Contact forces on a line: energy bounds for AAAABC with masses 1 : 4 : 2

Particles on a continuous line, at zero total momentum, have H = Σpᵢ²/2mᵢ − Σgᵢⱼ δ(xᵢ − xⱼ), with ħ = 1, masses m_A = 1, m_B = 4 and m_C = 2, and couplings g_AA = 1, g_AB = 2, g_AC = 1 and g_BC = 3. Like particles are bosons. Bound the bottom E of the spectrum of AAAABC, and test its stability.

Bounds given as decimals are rounded outwards (lower ones down, upper ones up), and decimal values of ε down. Percentages come from the printed numbers.

Pairs. If the kinetic energy is shared out as Σaᵢⱼpᵢⱼ², with pᵢⱼ conjugate to xᵢ − xⱼ, each attractive pair contributes at least −g²/4a. With μ the reduced mass, the naive a = 1/(10μ) drops the pairs' overall motion, and Hall and Post's a = (mᵢ + mⱼ)/(2μΣm) does not. Their optimized version also mixes spectators' momenta into each pᵢⱼ (particles are numbered alphabetically). Percentages are gaps to the best upper bound, relative to its size.
The attractive pairs AA, AB, AC and BC get a = (1/5, 1/8, 3/20, 3/40) and E ≥ 6 × (−5/4) + 4 × (−8) + 4 × (−5/3) − 30 = −457/6 (176%), or a = (1/5, 5/16, 9/40, 9/40) and E ≥ 6 × (−5/4) + 4 × (−16/5) + 4 × (−10/9) − 10 = −3127/90 (26%). With p₁₂ = (p₁ − p₂)/2, p₁₅ = (p₁ − p₅)/2 − (9/28)(p₂ + p₃ + p₄) − (41/112)p₆, p₁₆ = (p₁ − p₆)/2 − (27/130)(p₂ + p₃ + p₄) − (16/65)p₅ and p₅₆ = (p₅ − p₆)/2 + (3/16)(p₁ + p₂ + p₃ + p₄), the shares can be a = (0.1994, 0.3195, 0.1695, 0.3083), rounded down, and E ≥ −33.24 (20%).

Orderings. Cut space into the orderings of the particles, and split each contact's g into shares y and y′ for the two orderings that meet there. In one ordering, give the particles numbers u that step up by y from left to right. Completing the squares |∂ᵢΨ + 2mᵢuᵢΨ|², with Σmu shifted to 0, absorbs those shares and leaves the energy ε = −2[Σmu² − (Σmu)²/Σm], so E ≥ min ε. One choice is y = g/2. Another is Barta's, 2mᵢuᵢ = −∂ᵢ ln ψ for ψ = exp(−Σκᵢⱼ|xᵢ − xⱼ|) with κ = μg, and then ε is ψ's local energy. Mirror images are counted together.
Here κ = 1/2 (AA), 8/5 (AB), 2/3 (AC) and 4 (BC).
ordering | ε for y = g/2 | 2mu from ψ | its ε
AAAABC | −164/5 | −113/30, −83/30, −53/30, −23/30, 12/5, 20/3 | −24.61
AAAACB | −164/5 | −113/30, −83/30, −53/30, −23/30, −4/3, 52/5 | −1337/50
AAABAC | −509/20 | −113/30, −83/30, −53/30, −4/5, 73/30, 20/3 | −799/30
AAABCA | −629/20 | −113/30, −83/30, −53/30, −4/5, 16/3, 113/30 | −803/30
AAACAB | −461/20 | −113/30, −83/30, −53/30, −8/3, 17/30, 52/5 | −1397/50
AAACBA | −629/20 | −113/30, −83/30, −53/30, −8/3, 36/5, 113/30 | −167/6
AABAAC | −129/5 | −113/30, −83/30, −4, 43/30, 73/30, 20/3 | −1401/50
AABACA | −461/20 | −113/30, −83/30, −4, 43/30, 16/3, 113/30 | −28.16
AABCAA | −31 | −113/30, −83/30, −4, 4, 83/30, 113/30 | −27.85
AACAAB | −121/5 | −113/30, −83/30, −4, −13/30, 17/30, 52/5 | −28.70
AACABA | −89/4 | −113/30, −83/30, −4, −13/30, 36/5, 113/30 | −2573/90
ABAAAC | −541/20 | −113/30, −36/5, 13/30, 43/30, 73/30, 20/3 | −863/30
ABAACA | −121/5 | −113/30, −36/5, 13/30, 43/30, 16/3, 113/30 | −289/10
ACAAAB | −105/4 | −113/30, −16/3, −43/30, −13/30, 17/30, 52/5 | −29.01
BAAAAC | −146/5 | −52/5, −17/30, 13/30, 43/30, 73/30, 20/3 | −28.88
Halving is limited by AAAABC, where u = (0, 1/2, 1, 3/2, 5/2, 4) and E ≥ −2[121/2 − 21²/10] = −164/5 (19%). Barta's choice is limited by ACAAAB, and gives E ≥ −29.01 (5.1%).

Best shares. Maximizing min ε, with y + y′ ≥ g at each contact, is a convex problem, whose solution is rounded here. The last column compares its multipliers with the orderings' probabilities in the best one-term trial state shown below, each rounded so that they add up to 1.
ordering | y | ε | probability
AAAABC | 0.5, 0.5, 0.5, 0.787, 1.445 | −27.63 | 0.064 / 0.072
AAAACB | 0.5, 0.5, 0.5, 0.186, 1.555 | −27.63 | 0.043 / 0.046
AAABAC | 0.5, 0.5, 0.877, 1.213, 0.545 | −27.62 | 0.068 / 0.072
AAABCA | 0.5, 0.5, 0.831, 1.475, 0.455 | −27.63 | 0.125 / 0.128
AAACAB | 0.5, 0.5, 0.325, 0.814, 1.056 | −27.62 | 0.038 / 0.038
AAACBA | 0.5, 0.5, 0.276, 1.525, 0.944 | −27.62 | 0.106 / 0.106
AABAAC | 0.5, 0.956, 1.123, 0.5, 0.495 | −27.63 | 0.057 / 0.057
AABACA | 0.5, 0.92, 1.169, 0.635, 0.505 | −27.64 | 0.103 / 0.100
AABCAA | 0.5, 0.885, 1.5, 0.365, 0.5 | −27.63 | 0.143 / 0.140
AACAAB | 0.5, 0.454, 0.675, 0.5, 1.029 | −27.63 | 0.031 / 0.030
AACABA | 0.5, 0.414, 0.724, 1.115, 0.971 | −27.63 | 0.087 / 0.083
ABAAAC | 1.028, 1.044, 0.5, 0.5, 0.457 | −27.63 | 0.036 / 0.034
ABAACA | 0.998, 1.08, 0.5, 0.586, 0.543 | −27.62 | 0.063 / 0.060
ACAAAB | 0.575, 0.546, 0.5, 0.5, 1.002 | −27.63 | 0.023 / 0.022
BAAAAC | 0.972, 0.5, 0.5, 0.5, 0.425 | −27.63 | 0.013 / 0.012
So E ≥ −27.64, and with six decimals in y, E ≥ −27.6233 (0.035%, 0.1 s).

Upper bounds. The state exp(−Σ c × gap between neighbours) is continuous if each rate c depends only on the two groups that the gap separates, and an ordering then has weight Π1/c, as does its mirror image.
Barta's ψ has c = 113/30 (A|AAABC), 52/5 (B|AAAAC), 20/3 (C|AAAAB), 98/15 (AA|AABC), 329/30 (AB|AAAC), 91/10 (AC|AAAB), 136/15 (BC|AAAA), 83/10 (AAA|ABC) and 158/15 (AAB|AAC), and the weighted mean of its unrounded ε gives E ≤ −27.59. A sum of six such terms gives −27.6137 (6.9 s).

Result. The same method bounds the fragments, whose energies are the break-up thresholds. For the whole cluster, −27.6233 ≤ E ≤ −27.6137. The thresholds obey E(AAABC) ≥ −19.6961, E(AABC) + E(AA) ≥ −13.8637, E(AAAAB) ≥ −13.5785 and E(ABC) + E(AAA) ≥ −10.1299, and the rest are no lower than the last, so AAAABC is stable by at least 7.9.